A Schur complement for atoms coupled to cavities on a square pyramid

The bonds ⟨ij⟩ are 1–2, 1–4, 1–5, 2–3, 2–5, 3–4, 3–5, 4–5. N bosonic excitations hop by −Σ t(bᵢ†bⱼ + bⱼ†bᵢ). On sites 1, 2, 3 and 4 a two-level atom holds at most one, at energy δ, and elsewhere a cavity holds any number, at energy 0. Enclose the lowest eigenvalue E₀ for
  (a) N = 2; t = 2; δ = −3
  (b) N = 2; t = 1; δ = −1
  (c) N = 2; t = 3; δ = −2

Bounds, including intermediate ones, are rounded outwards (lower ones down, upper ones up). Percentages come from the rounded numbers as printed.

(a) Use the symmetric wavefunction ψ of the N positions, labelled by the sites' occupations. A hop from a site with n bosons then carries a factor n. No off-diagonal element is positive, so by Perron–Frobenius some ground state is nonnegative and has every symmetry. Up to the site permutations (1 2 3 4) and (1 3), the amplitudes (with their weights) are ψ₁ on 11000 (8), ψ₂ on 10100 (4), ψ₃ on 10001 (8), ψ₄ on 00002 (1). The weight w counts the configurations that share an amplitude, times N!/Π nᵢ!. H is symmetric for the squared norm Σ wψ², and ⟨H⟩ = Σ wψ(Hψ)/Σ wψ². On the amplitudes, H acts as
  (Hψ)₁ = −6ψ₁ − 4ψ₂ − 4ψ₃
  (Hψ)₂ = −8ψ₁ − 6ψ₂ − 4ψ₃
  (Hψ)₃ = −4ψ₁ − 2ψ₂ − 7ψ₃ − 2ψ₄
  (Hψ)₄ = −16ψ₃

Single out ψ₃, which has the lowest diagonal entry. Call its index a, and write Hₐₖ for the coefficient of ψₖ in (Hψ)ₐ. The block Q of the other amplitudes has no positive off-diagonal element. So for any positive vector u, it exceeds the diagonal matrix of the ratios dₖ = (Qu)ₖ/uₖ by a sum of squares. Eliminating those amplitudes then proves H ≥ E, if E is below every dₖ and Σₖ HₐₖHₖₐ/(dₖ − E) ≤ Hₐₐ − E. With u = (1, …, 1) the ratios are −10, −14, 0, and E = −15.99 passes:
  16/(−10 + 15.99) + 8/(−14 + 15.99) + 32/(0 + 15.99) ≤ 8.6925 ≤ −7 + 15.99 = 8.99.

With u = (8, 10, 9) the ratios are −11, −62/5, 0, and E = −15.4 passes:
  16/(−11 + 15.4) + 8/(−62/5 + 15.4) + 32/(0 + 15.4) ≤ 8.3810 ≤ −7 + 15.4 = 8.4.

For an upper bound, ψ = (4, 5, 4, 4) has Hψ = (−60, −78, −62, −64) and ⟨H⟩ = (−1920 − 1560 − 1984 − 256)/(128 + 100 + 128 + 16) = −1430/93 ≤ −15.3763. Second-order perturbation theory, Hₐₐ − Σₖ HₐₖHₖₐ/(Hₖₖ − Hₐₐ), gives −7 − 16 − 8 − 32/7 ≈ −35.571, provably too low.

Hence −15.4 ≤ E₀ ≤ −15.3763, a gap of 0.25% of the trial energy's depth below the best unsymmetrized configuration (at −6). Numerically (uncertified) E₀ ≈ −15.3829, so the lower bound has 72% of the slack.

(b) Now
  (Hψ)₁ = −2ψ₁ − 2ψ₂ − 2ψ₃
  (Hψ)₂ = −4ψ₁ − 2ψ₂ − 2ψ₃
  (Hψ)₃ = −2ψ₁ − ψ₂ − 3ψ₃ − ψ₄
  (Hψ)₄ = −8ψ₃

Single out ψ₃. With u = (1, …, 1) the ratios are −4, −6, 0, and E = −7.15 passes:
  4/(−4 + 7.15) + 2/(−6 + 7.15) + 8/(0 + 7.15) ≤ 4.1279 ≤ −3 + 7.15 = 4.15.

With u = (3, 4, 4) the ratios are −14/3, −5, 0, and E = −6.95 passes:
  4/(−14/3 + 6.95) + 2/(−5 + 6.95) + 8/(0 + 6.95) ≤ 3.9286 ≤ −3 + 6.95 = 3.95.

For an upper bound, ψ = (6, 8, 7, 8) has Hψ = (−42, −54, −49, −56) and ⟨H⟩ = (−2016 − 1728 − 2744 − 448)/(288 + 256 + 392 + 64) = −6.936. Second-order perturbation theory gives −3 − 4 − 2 − 8/3 ≈ −11.667, provably too low.

Hence −6.95 ≤ E₀ ≤ −6.936, a gap of 0.28% of the trial energy's depth below the best unsymmetrized configuration (at −2). Numerically E₀ ≈ −6.9380, so the lower bound has 86% of the slack.

(c) Now
  (Hψ)₁ = −4ψ₁ − 6ψ₂ − 6ψ₃
  (Hψ)₂ = −12ψ₁ − 4ψ₂ − 6ψ₃
  (Hψ)₃ = −6ψ₁ − 3ψ₂ − 8ψ₃ − 3ψ₄
  (Hψ)₄ = −24ψ₃

Single out ψ₃. With u = (1, …, 1) the ratios are −10, −16, 0, and E = −19.89 passes:
  36/(−10 + 19.89) + 18/(−16 + 19.89) + 72/(0 + 19.89) ≤ 11.8872 ≤ −8 + 19.89 = 11.89.

With u = (7, 9, 11) the ratios are −82/7, −40/3, 0, and E = −19.39 passes:
  36/(−82/7 + 19.39) + 18/(−40/3 + 19.39) + 72/(0 + 19.39) ≤ 11.3754 ≤ −8 + 19.39 = 11.39.

For an upper bound, ψ = (3, 4, 4, 5) has Hψ = (−60, −76, −77, −96) and ⟨H⟩ = (−1440 − 1216 − 2464 − 480)/(72 + 64 + 128 + 25) = −5600/289 ≤ −19.3771. Second-order perturbation theory gives −8 − 9 − 9/2 − 9 = −30.5, provably too low.

Hence −19.39 ≤ E₀ ≤ −19.3771, a gap of 0.084% of the trial energy's depth below the best unsymmetrized configuration (at −4). Numerically E₀ ≈ −19.3835, so the lower bound has 50% of the slack.